A lower bound worked in full for H₂PF with P–H at 1.7 Å, (4e, 4o)

The model geometry is Cs, with these bond lengths in Å: P–F 1.62; each P–H 1.44. Angles: H1–P–H2 91°, H1–P–F 98°. From there P–H1 and P–H2 are set to 1.7 Å, the pieces moving rigidly. H is the Coulomb Hamiltonian of 4 electrons in the 4 natural orbitals of a ¹A′ CASSCF/cc-pVDZ solution, with 11 inner orbitals (9 a′, 2 a″) kept full.

Orbitals (Cs labels; main atomic weights):
1 (a′): σ(P–H); P 3p 49%, H 1s 46%
2 (a″): σ(P–H); H 1s 55%, P 3p 43%
3 (a′): σ*(P–H); H 1s 51%, P 3p 35%
4 (a″): σ*(P–H); P 3p 50%, H 1s 45%

With E_pq = Σ_σ a†_pσ a_qσ, and leaving out the constant energy of the nuclei and inner orbitals, H = Σ h_pq E_pq + ½ Σ (pq|rs)(E_pq E_rs − δ_qr E_ps). The integrals below, rounded to whole millihartrees (mEh), define this finite model, whose lower bounds say nothing about the continuum. Those not related to them by permutation symmetry are zero.
h₁₁ = −1587, h₂₂ = −1535, h₃₃ = −1163, h₄₄ = −1113, h₁₃ = −55, h₂₄ = 7
(11|11) = 410, (22|22) = 400, (33|33) = 449, (44|44) = 411, (11|22) = 389, (11|33) = 417, (11|44) = 380, (22|33) = 401, (22|44) = 393, (33|44) = 404
(12|12) = 110, (13|13) = 90, (14|14) = 53, (23|23) = 69, (24|24) = 91, (34|34) = 108
(11|13) = 13, (11|24) = 18, (12|14) = 54, (12|23) = −63, (12|34) = −101, (13|22) = −11, (13|24) = −74, (13|33) = 6, (13|44) = −5, (14|23) = −59, (14|34) = −61, (22|24) = 13, (23|34) = 70, (24|33) = 26, (24|44) = −2

Enclose its lowest singlet energy E by a trial state and a certificate short enough to check.

Energy bounds are rounded outwards (lower ones down, upper ones up), and floors on eigenvalues and the certificate's constant are rounded down. Gaps come from the printed energies.

The determinant Φ with occupations |2200⟩ has E₀ = 2h₁₁ + 2h₂₂ + (11|11) + (22|22) + 4(11|22) − 2(12|12) = −4098. These orthogonal functions have its spin:
E₄₂²Φ/2, with coupling to Φ (24|24) = 91, lies −2h₂₂ + 2h₄₄ − (22|22) + (44|44) − 4(11|22) + 4(11|44) + 2(12|12) − 2(14|14) = 933 above it
E₃₁²Φ/2, with coupling to Φ (13|13) = 90, lies −2h₁₁ + 2h₃₃ − (11|11) + (33|33) − 4(11|22) + 4(22|33) + 2(12|12) − 2(23|23) = 1017 above it
E₃₂E₄₁Φ, with squared norm 4 and coupling to Φ −2(13|24) + 4(14|23) = −88
E₃₂²Φ/2, with coupling to Φ (23|23) = 69
E₄₁²Φ/2, with coupling to Φ (14|14) = 53
On Φ and these, H − E₀ has the lower triangle [0; 91, 933; 90, 0, 1017; −88, 350, 350, 4026; 69, 108, 110, −34, 945; 53, 110, 108, −34, 0, 1003]. The coefficients 1, −0.1, −0.09, 0.04, −0.05, −0.03 give E ≤ −4098 − 26.0347/1.0279 ≤ −4123.32. Full CI, which is numerically exact, gives E ≤ −4143.140, so the correlation energy E₀ − E is 45.140 mEh.

On 4 electrons, H is a sum over pairs of K = (h + h′)/3 + v, where h and h′ act on the pair's two electrons and v is their repulsion. A singlet has on average 3 singlet and 3 triplet pairs. Each costs at least K's lowest eigenvalue for its spin (the D condition). The normalized pair 11 has 2×(−1587)/3 + 410 = −648.0, and 12 has (−1587 − 1535)/3 + 389 ± 110. Here are K's blocks, as rounded lower triangles, each with a floor on its eigenvalues that was proved by exact elimination.
Singlet 11, 13, 22, 24, 33, 44: [−648.0; −7.5, −409.7; 110.0, −89.1, −623.3; 76.4, −160.0, 21.7, −398.7; 90.0, −17.4, 69.0, 99.0, −326.3; 53.0, −86.3, 91.0, 0.5, 108.0, −331.0] ≥ −769.2
Singlet 12, 14, 23, 34: [−541.7; 74.3, −467.0; −92.3, −175.0, −429.3; −133.0, −84.3, 98.3, −246.7] ≥ −625.8
Triplet 12, 14, 23, 34: [−761.7; −33.7, −573.0; −33.7, −27.0, −567.3; −15.0, 37.7, 41.7, −462.7] ≥ −774.6
Triplet 13, 24: [−589.7; −42.0, −580.7] ≥ −627.5
So E ≥ −3×769.2 − 3×774.6 = −4631.4, a gap of 1082% of the correlation energy.

Holes give the Q condition. The full shell has the Fock elements F₁₁ = −1587 + 410 + 2×389 − 110 + 2×417 − 90 + 2×380 − 53 = 942, F₂₂ = −1535 + 400 + 2×389 − 110 + 2×401 − 69 + 2×393 − 91 = 961, F₃₃ = −1163 + 449 + 2×417 − 90 + 2×401 − 69 + 2×404 − 108 = 1463, F₄₄ = −1113 + 411 + 2×380 − 53 + 2×393 − 91 + 2×404 − 108 = 1400, F₁₃ = 56 and F₂₄ = −18, and the energy tr(h + F) = −632. Its 4 holes have −F for h and the same repulsion, and form 3 singlet and 3 triplet pairs.
Singlet 11, 13, 22, 24, 33, 44: [−218.0; −8.0, −294.7; 110.0, −89.1, −240.7; 76.4, −160.0, 26.9, −303.0; 90.0, −17.9, 69.0, 99.0, −526.3; 53.0, −86.3, 91.0, 5.7, 108.0, −522.3] ≥ −664.8
Singlet 12, 14, 23, 34: [−135.3; 78.0, −347.7; −92.7, −175.0, −338.0; −133.0, −84.7, 102.0, −442.3] ≥ −524.5
Triplet 12, 14, 23, 34: [−355.3; −30.0, −453.7; −33.3, −27.0, −476.0; −15.0, 37.3, 38.0, −658.3] ≥ −674.0
Triplet 13, 24: [−474.7; −42.0, −485.0] ≥ −522.2
So E ≥ −632 − 3×664.8 − 3×674.0 = −4648.4, a gap of 1119%.

Subtracting squares first does better. Let γ_pq = ⟨E_pq⟩ and Γ_pq,rs = Σ_στ ⟨a†_pσ a†_qτ a_sτ a_rσ⟩ = Γ_qp,sr = Γ_rs,pq in a real state, so that ⟨H⟩ = Σ h_pq γ_pq + ½ Σ (pr|qs) Γ_pq,rs. ‖B‖² is ⟨B†B⟩ summed over any spin components, P†_pq = a†_p↑a†_q↓ + a†_q↑a†_p↓ (one term if p = q), and σ_pq = a†_p σ a_q with Pauli's matrices.
s₁ = ‖P†₁₂ − 0.33P†₂₃ − 0.18P†₃₄ + 0.13P†₁₄‖² = 2.3164 − 1.0169γ₁₁ − 1.1089γ₂₂ − 0.1413γ₃₃ − 0.0493γ₄₄ + 0.7068γ₁₃ − 0.3788γ₂₄ + Γ₁₂,₁₂ + Γ₁₂,₂₁ + 0.0169Γ₁₄,₁₄ + 0.0169Γ₁₄,₄₁ + 0.1089Γ₂₃,₂₃ + 0.1089Γ₂₃,₃₂ + 0.0324Γ₃₄,₃₄ + 0.0324Γ₃₄,₄₃ + 0.26Γ₁₂,₁₄ − 0.66Γ₁₂,₂₃ − 0.66Γ₁₂,₃₂ − 0.36Γ₁₂,₃₄ + 0.26Γ₁₂,₄₁ − 0.36Γ₁₂,₄₃ − 0.0858Γ₁₄,₂₃ − 0.0858Γ₁₄,₃₂ − 0.0468Γ₁₄,₃₄ − 0.0468Γ₁₄,₄₃ + 0.1188Γ₂₃,₃₄ + 0.1188Γ₂₃,₄₃
s₂ = ‖P†₂₂ + 0.74P†₁₁ + 0.15P†₃₃ + 0.15P†₄₄‖² = 1.5926 − 0.5476γ₁₁ − γ₂₂ − 0.0225γ₃₃ − 0.0225γ₄₄ + 0.2738Γ₁₁,₁₁ + 0.5Γ₂₂,₂₂ + 0.01125Γ₃₃,₃₃ + 0.01125Γ₄₄,₄₄ + 0.74Γ₁₁,₂₂ + 0.111Γ₁₁,₃₃ + 0.111Γ₁₁,₄₄ + 0.15Γ₂₂,₃₃ + 0.15Γ₂₂,₄₄ + 0.0225Γ₃₃,₄₄
s₃ = ‖P†₁₁ − 0.59P†₁₃ + 0.45P†₂₄ + 0.16P†₃₃‖² = 2.1268 − 1.3481γ₁₁ − 0.2025γ₂₂ − 0.3737γ₃₃ − 0.2025γ₄₄ + 1.3688γ₁₃ + 0.5Γ₁₁,₁₁ + 0.3481Γ₁₃,₁₃ + 0.3481Γ₁₃,₃₁ + 0.2025Γ₂₄,₂₄ + 0.2025Γ₂₄,₄₂ + 0.0128Γ₃₃,₃₃ − 1.18Γ₁₁,₁₃ + 0.9Γ₁₁,₂₄ + 0.16Γ₁₁,₃₃ − 0.531Γ₁₃,₂₄ − 0.1888Γ₁₃,₃₃ − 0.531Γ₁₃,₄₂ + 0.144Γ₂₄,₃₃
s₄ = ‖σ₁₂ + 0.9σ₂₁‖² = 2.43γ₁₁ + 3γ₂₂ − 3.62Γ₁₂,₁₂ − 1.81Γ₁₂,₂₁ − 5.4Γ₁₁,₂₂
s₅ = ‖σ₂₂ + 0.84σ₁₁ − 0.29σ₂₄ − 0.24σ₁₃‖² = 2.1168γ₁₁ + 3γ₂₂ + 0.1728γ₃₃ + 0.2523γ₄₄ − 1.2096γ₁₃ − 1.74γ₂₄ − 2.1168Γ₁₁,₁₁ − 1.68Γ₁₂,₁₂ − 3.36Γ₁₂,₂₁ − 0.1152Γ₁₃,₁₃ − 0.0576Γ₁₃,₃₁ − 3Γ₂₂,₂₂ − 0.1682Γ₂₄,₂₄ − 0.0841Γ₂₄,₄₂ + 1.2096Γ₁₁,₁₃ + 0.4872Γ₁₂,₁₄ + 0.96Γ₁₂,₂₃ + 0.48Γ₁₂,₃₂ + 0.9744Γ₁₂,₄₁ − 0.2784Γ₁₄,₂₃ − 0.1392Γ₁₄,₃₂ + 1.74Γ₂₂,₂₄
s₆ = ‖E₁₂ − 0.82E₂₃ − 0.62E₃₄‖² = γ₂₂ + 0.6724γ₃₃ + 0.3844γ₄₄ + Γ₁₂,₂₁ + 0.6724Γ₂₃,₃₂ + 0.3844Γ₃₄,₄₃ − 1.64Γ₁₃,₂₂ − 1.24Γ₁₄,₂₃ + 1.0168Γ₂₄,₃₃
s₇ = ‖E₂₄ − 0.78E₁₃ + 0.18E₄₂ − 0.17E₃₁‖² = 0.0289γ₁₁ + 0.0324γ₂₂ + 0.6084γ₃₃ + γ₄₄ + 0.6373Γ₁₃,₃₁ + 1.0324Γ₂₄,₄₂ + 0.2652Γ₁₁,₃₃ − 0.6208Γ₁₂,₃₄ − 1.6212Γ₁₄,₃₂ + 0.36Γ₂₂,₄₄
s₈ = ‖P†₁₄ − 0.18P†₁₂ − 0.17P†₂₃ + 0.02P†₃₄‖² = 2.1234 − 1.0324γ₁₁ − 0.0613γ₂₂ − 0.0293γ₃₃ − 1.0004γ₄₄ − 0.1012γ₁₃ + 0.3668γ₂₄ + 0.0324Γ₁₂,₁₂ + 0.0324Γ₁₂,₂₁ + Γ₁₄,₁₄ + Γ₁₄,₄₁ + 0.0289Γ₂₃,₂₃ + 0.0289Γ₂₃,₃₂ + 0.0004Γ₃₄,₃₄ + 0.0004Γ₃₄,₄₃ − 0.36Γ₁₂,₁₄ + 0.0612Γ₁₂,₂₃ + 0.0612Γ₁₂,₃₂ − 0.0072Γ₁₂,₃₄ − 0.36Γ₁₂,₄₁ − 0.0072Γ₁₂,₄₃ − 0.34Γ₁₄,₂₃ − 0.34Γ₁₄,₃₂ + 0.04Γ₁₄,₃₄ + 0.04Γ₁₄,₄₃ − 0.0068Γ₂₃,₃₄ − 0.0068Γ₂₃,₄₃
s₉ = ‖P†₂₃ + 0.29P†₁₂ + 0.22P†₁₄ − 0.04P†₃₄‖² = 2.2682 − 0.1325γ₁₁ − 1.0841γ₂₂ − 1.0016γ₃₃ − 0.05γ₄₄ − 0.5624γ₁₃ − 0.0476γ₂₄ + 0.0841Γ₁₂,₁₂ + 0.0841Γ₁₂,₂₁ + 0.0484Γ₁₄,₁₄ + 0.0484Γ₁₄,₄₁ + Γ₂₃,₂₃ + Γ₂₃,₃₂ + 0.0016Γ₃₄,₃₄ + 0.0016Γ₃₄,₄₃ + 0.1276Γ₁₂,₁₄ + 0.58Γ₁₂,₂₃ + 0.58Γ₁₂,₃₂ − 0.0232Γ₁₂,₃₄ + 0.1276Γ₁₂,₄₁ − 0.0232Γ₁₂,₄₃ + 0.44Γ₁₄,₂₃ + 0.44Γ₁₄,₃₂ − 0.0176Γ₁₄,₃₄ − 0.0176Γ₁₄,₄₃ − 0.08Γ₂₃,₃₄ − 0.08Γ₂₃,₄₃

In ⟨H⟩ − 233s₁ − 325.9s₂ − 107s₃ − 24.9s₄ − 38s₅ − 61.2s₆ − 49s₇ − 22s₈ − 9s₉, these coefficients change:
constant: −2.3164×233 − 1.5926×325.9 − 2.1268×107 − 2.1234×22 − 2.2682×9 ≥ −1353.45
γ₁₁: −1587 + 1.0169×233 + 0.5476×325.9 + 1.3481×107 − 2.43×24.9 − 2.1168×38 − 0.0289×49 + 1.0324×22 + 0.1325×9 ≈ −1145.81
γ₂₂: −1535 + 1.1089×233 + 325.9 + 0.2025×107 − 3×24.9 − 3×38 − 61.2 − 0.0324×49 + 0.0613×22 + 1.0841×9 ≈ −1169.44
γ₃₃: −1163 + 0.1413×233 + 0.0225×325.9 + 0.3737×107 − 0.1728×38 − 0.6724×61.2 − 0.6084×49 + 0.0293×22 + 1.0016×9 ≈ −1150.63
γ₄₄: −1113 + 0.0493×233 + 0.0225×325.9 + 0.2025×107 − 0.2523×38 − 0.3844×61.2 − 49 + 1.0004×22 + 0.05×9 ≈ −1132.17
γ₁₃: −110 − 0.7068×233 − 1.3688×107 + 1.2096×38 + 0.1012×22 + 0.5624×9 ≈ −367.89
γ₂₄: 14 + 0.3788×233 + 1.74×38 − 0.3668×22 + 0.0476×9 ≈ 160.74
Γ₁₁,₁₁: 205 − 0.2738×325.9 − 0.5×107 + 2.1168×38 ≈ 142.71
Γ₁₂,₁₂: 389 − 233 + 3.62×24.9 + 1.68×38 − 0.0324×22 − 0.0841×9 ≈ 308.51
Γ₁₂,₂₁: 110 − 233 + 1.81×24.9 + 3.36×38 − 61.2 − 0.0324×22 − 0.0841×9 ≈ −12.92
Γ₁₃,₁₃: 417 − 0.3481×107 + 0.1152×38 ≈ 384.13
Γ₁₃,₃₁: 90 − 0.3481×107 + 0.0576×38 − 0.6373×49 ≈ 23.71
Γ₁₄,₁₄: 380 − 0.0169×233 − 22 − 0.0484×9 ≈ 353.63
Γ₁₄,₄₁: 53 − 0.0169×233 − 22 − 0.0484×9 ≈ 26.63
Γ₂₂,₂₂: 200 − 0.5×325.9 + 3×38 = 151.05
Γ₂₃,₂₃: 401 − 0.1089×233 − 0.0289×22 − 9 ≈ 365.99
Γ₂₃,₃₂: 69 − 0.1089×233 − 0.6724×61.2 − 0.0289×22 − 9 ≈ −7.16
Γ₂₄,₂₄: 393 − 0.2025×107 + 0.1682×38 ≈ 377.72
Γ₂₄,₄₂: 91 − 0.2025×107 + 0.0841×38 − 1.0324×49 ≈ 21.94
Γ₃₃,₃₃: 224.5 − 0.01125×325.9 − 0.0128×107 ≈ 219.46
Γ₃₄,₃₄: 404 − 0.0324×233 − 0.0004×22 − 0.0016×9 ≈ 396.43
Γ₃₄,₄₃: 108 − 0.0324×233 − 0.3844×61.2 − 0.0004×22 − 0.0016×9 ≈ 76.9
Γ₄₄,₄₄: 205.5 − 0.01125×325.9 ≈ 201.83
Γ₁₁,₁₃: 26 + 1.18×107 − 1.2096×38 ≈ 106.3
Γ₁₁,₂₂: 110 − 0.74×325.9 + 5.4×24.9 ≈ 3.29
Γ₁₁,₂₄: 108 − 0.9×107 = 11.7
Γ₁₁,₃₃: 90 − 0.111×325.9 − 0.16×107 − 0.2652×49 ≈ 23.71
Γ₁₁,₄₄: 53 − 0.111×325.9 ≈ 16.83
Γ₁₂,₁₄: 36 − 0.26×233 − 0.4872×38 + 0.36×22 − 0.1276×9 ≈ −36.32
Γ₁₂,₂₃: −126 + 0.66×233 − 0.96×38 − 0.0612×22 − 0.58×9 ≈ −15.27
Γ₁₂,₃₂: −22 + 0.66×233 − 0.48×38 − 0.0612×22 − 0.58×9 ≈ 106.97
Γ₁₂,₃₄: −148 + 0.36×233 + 0.6208×49 + 0.0072×22 + 0.0232×9 ≈ −33.33
Γ₁₂,₄₁: 108 − 0.26×233 − 0.9744×38 + 0.36×22 − 0.1276×9 ≈ 17.16
Γ₁₂,₄₃: −118 + 0.36×233 + 0.0072×22 + 0.0232×9 ≈ −33.75
Γ₁₃,₂₂: −126 + 1.64×61.2 ≈ −25.63
Γ₁₃,₂₄: −202 + 0.531×107 ≈ −145.18
Γ₁₃,₃₃: 12 + 0.1888×107 ≈ 32.2
Γ₁₃,₄₂: −118 + 0.531×107 ≈ −61.18
Γ₁₄,₂₃: −202 + 0.0858×233 + 0.2784×38 + 1.24×61.2 + 0.34×22 − 0.44×9 ≈ −92.02
Γ₁₄,₃₂: −148 + 0.0858×233 + 0.1392×38 + 1.6212×49 + 0.34×22 − 0.44×9 ≈ −39.76
Γ₁₄,₃₄: −10 + 0.0468×233 − 0.04×22 + 0.0176×9 ≈ 0.18
Γ₁₄,₄₃: −122 + 0.0468×233 − 0.04×22 + 0.0176×9 ≈ −111.82
Γ₂₂,₂₄: 26 − 1.74×38 = −40.12
Γ₂₂,₃₃: 69 − 0.15×325.9 ≈ 20.12
Γ₂₂,₄₄: 91 − 0.15×325.9 − 0.36×49 ≈ 24.48
Γ₂₃,₃₄: 140 − 0.1188×233 + 0.0068×22 + 0.08×9 ≈ 113.19
Γ₂₃,₄₃: 52 − 0.1188×233 + 0.0068×22 + 0.08×9 ≈ 25.19
Γ₂₄,₃₃: 140 − 0.144×107 − 1.0168×61.2 ≈ 62.36
Γ₃₃,₄₄: 108 − 0.0225×325.9 ≈ 100.67
Sharing each, unrounded, among its equal moments gives new integrals, and a new K.
Singlet 11, 13, 22, 24, 33, 44: [−478.46; −11.55, −357.63; 3.29, −18.12, −477.53; 8.27, −103.18, 9.52, −367.54; 23.71, −63.94, 20.12, 44.10, −328.16; 16.83, −86.27, 24.48, 35.06, 100.67, −351.11] ≥ −482.27
Singlet 12, 14, 23, 34: [−476.16; 17.21, −379.07; −15.46, −65.89, −414.53; −33.54, −117.13, 95.98, −287.60] ≥ −482.23
Triplet 12, 14, 23, 34: [−450.32; 0.05, −432.33; 0.20, −26.13, −400.21; 0.21, −5.32, 17.21, −441.41] ≥ −450.36
Triplet 13, 24: [−405.06; −42.00, −411.42] ≥ −450.37
So E ≥ −1353.45 − 3×482.27 − 3×450.37 = −4151.37, a gap of 18%, and with the short trial state −4151.37 ≤ E ≤ −4123.32.

What each square buys, with the weights optimized afresh each time:
square | E ≥ with those up to it | E ≥ with all but it
s₁ | −4417 | −4340.1
s₂ | −4245.9 | −4391
s₃ | −4225.9 | −4204.6
s₄ | −4213.6 | −4212.4
s₅ | −4204.3 | −4208.2
s₆ | −4179.1 | −4197.7
s₇ | −4157.0 | −4174.1
s₈ | −4151.7 | −4157.0
s₉ | −4151.0 | −4151.7

A semidefinite program over all squares of aa, a†a† and a†a (DQG) certifies −4144.185 (a gap of 2.3%, in 0.04 s). Adding T1 and T2′, the sums of two squares of cubic operators whose three-electron terms cancel, gives −4143.143 (a gap of 0.0066%, in 0.1 s).